Local energies for the quantum dimer model on a graph of twelve sites and 23 bonds

The bonds ⟨ij⟩ are 1–2, 1–3, 2–3, 2–4, 2–5, 3–5, 3–6, 4–5, 4–7, 4–8, 5–6, 5–8, 5–9, 6–9, 7–8, 7–10, 7–11, 8–9, 8–11, 8–12, 9–12, 10–11, 11–12. The states are the coverings of all sites by disjoint bonds. Each way of re-pairing two dimers has amplitude −t, and adds v to the energy of the covering that allows it. Enclose the lowest eigenvalue E₀ for
  (a) t = 2; v = −3
  (b) t = 3; v = −4
  (c) t = 1; v = 5

Bounds are rounded outwards (lower ones down, upper ones up). Percentages come from the rounded numbers as printed.

(a) No off-diagonal element is positive, so by Perron–Frobenius some ground state is nonnegative and has every symmetry. Up to the site permutation (1 10)(2 7)(3 11)(5 8)(6 12), the amplitudes (with their weights) are ψ₁ on [1–2 3–5 4–7 6–9 8–12 10–11] (2), ψ₂ on [1–2 3–5 4–8 6–9 7–10 11–12] (2), ψ₃ on [1–2 3–6 4–5 7–8 9–12 10–11] (2), ψ₄ on [1–2 3–6 4–5 7–10 8–9 11–12] (2), ψ₅ on [1–2 3–6 4–7 5–8 9–12 10–11] (2), ψ₆ on [1–2 3–6 4–7 5–9 8–12 10–11] (2), ψ₇ on [1–3 2–4 5–6 7–8 9–12 10–11] (2). The weight w counts the configurations that share an amplitude. H is symmetric for the squared norm Σ wψ², and ⟨H⟩ = Σ wψ(Hψ)/Σ wψ². On the amplitudes, H acts as
  (Hψ)₁ = −6ψ₁ − 2ψ₆ − 2ψ₇
  (Hψ)₂ = −6ψ₂ − 2ψ₃ − 2ψ₄
  (Hψ)₃ = −2ψ₂ − 6ψ₃ − 2ψ₅
  (Hψ)₄ = −2ψ₂ − 8ψ₄
  (Hψ)₅ = −2ψ₃ − 6ψ₅ − 2ψ₆
  (Hψ)₆ = −2ψ₁ − 2ψ₅ − 6ψ₆
  (Hψ)₇ = −2ψ₁ − 3ψ₇
The row sums are −10, −10, −10, −10, −10, −10, −5, so E₀ ≥ −10 (Gershgorin).

For any positive ψ, the lowest level is a weighted average of the entry-by-entry ratios Hψ/ψ, as the overlap of ψ with that nonnegative ground state shows. So the least ratio is a lower bound (Barta), while ⟨H⟩ is an upper bound. ψ = (29, 82, 74, 86, 62, 47, 9) gives Hψ = (−286, −812, −732, −852, −614, −464, −85), with ratios of about −9.86, −9.90, −9.89, −9.91, −9.90, −9.87, −9.44. The least gives E₀ ≥ −426/43 ≥ −9.9070, and ⟨H⟩ = (−16588 − 133168 − 108336 − 146544 − 76136 − 43616 − 1530)/(1682 + 13448 + 10952 + 14792 + 7688 + 4418 + 162) ≤ −9.8964.

Hence −9.9070 ≤ E₀ ≤ −9.8964, a gap of 0.27% of the trial energy's depth below the best unsymmetrized configuration (at −6). Numerically (uncertified) E₀ ≈ −9.8968, so the lower bound has 96% of the slack.

(b) Now
  (Hψ)₁ = −8ψ₁ − 3ψ₆ − 3ψ₇
  (Hψ)₂ = −8ψ₂ − 3ψ₃ − 3ψ₄
  (Hψ)₃ = −3ψ₂ − 8ψ₃ − 3ψ₅
  (Hψ)₄ = −3ψ₂ − 11ψ₄
  (Hψ)₅ = −3ψ₃ − 8ψ₅ − 3ψ₆
  (Hψ)₆ = −3ψ₁ − 3ψ₅ − 8ψ₆
  (Hψ)₇ = −3ψ₁ − 4ψ₇
The row sums are −14, −14, −14, −14, −14, −14, −7, so E₀ ≥ −14.

ψ = (29, 82, 74, 86, 62, 47, 9) gives Hψ = (−400, −1136, −1024, −1192, −859, −649, −123), with ratios of about −13.79, −13.85, −13.84, −13.86, −13.85, −13.81, −13.67. The least gives E₀ ≥ −596/43 ≥ −13.8605, and ⟨H⟩ = (−23200 − 186304 − 151552 − 205024 − 106516 − 61006 − 2214)/(1682 + 13448 + 10952 + 14792 + 7688 + 4418 + 162) ≤ −13.8462.

Hence −13.8605 ≤ E₀ ≤ −13.8462, a gap of 0.24% of the trial energy's depth below the best unsymmetrized configuration (at −8). Numerically E₀ ≈ −13.8464, so the lower bound has 99% of the slack.

(c) Now
  (Hψ)₁ = 10ψ₁ − ψ₆ − ψ₇
  (Hψ)₂ = 10ψ₂ − ψ₃ − ψ₄
  (Hψ)₃ = −ψ₂ + 10ψ₃ − ψ₅
  (Hψ)₄ = −ψ₂ + 9ψ₄
  (Hψ)₅ = −ψ₃ + 10ψ₅ − ψ₆
  (Hψ)₆ = −ψ₁ − ψ₅ + 10ψ₆
  (Hψ)₇ = −ψ₁ + 5ψ₇
The row sums are 8, 8, 8, 8, 8, 8, 4, so E₀ ≥ 4.

ψ = (1, 1, 1, 1, 1, 1, 4) gives Hψ = (5, 8, 8, 8, 8, 8, 19), with ratios 5, 8, 8, 8, 8, 8, 4.75. The least gives E₀ ≥ 19/4 = 4.75, and ⟨H⟩ = (10 + 16 + 16 + 16 + 16 + 16 + 152)/(2 + 2 + 2 + 2 + 2 + 2 + 32) = 11/2 = 5.5.

ψ = (4, 1, 1, 1, 1, 1, 19) gives Hψ = (20, 8, 8, 8, 8, 5, 91), with ratios of about 5, 8, 8, 8, 8, 5, 4.79. The least gives E₀ ≥ 91/19 ≥ 4.7894, and ⟨H⟩ = (160 + 16 + 16 + 16 + 16 + 10 + 3458)/(32 + 2 + 2 + 2 + 2 + 2 + 722) = 923/191 ≤ 4.8325.

ψ = (18, 1, 1, 1, 1, 4, 89) gives Hψ = (87, 8, 8, 8, 5, 21, 427), with ratios of about 4.83, 8, 8, 8, 5, 5.25, 4.80. The least gives E₀ ≥ 427/89 ≥ 4.7977, and ⟨H⟩ = (3132 + 16 + 16 + 16 + 10 + 168 + 76006)/(648 + 2 + 2 + 2 + 2 + 32 + 15842) ≤ 4.8013.

Hence 4.7977 ≤ E₀ ≤ 4.8013, a gap of 1.8% of the trial energy's depth below the best unsymmetrized configuration (at 5). Numerically E₀ ≈ 4.80000, so the lower bound has 64% of the slack.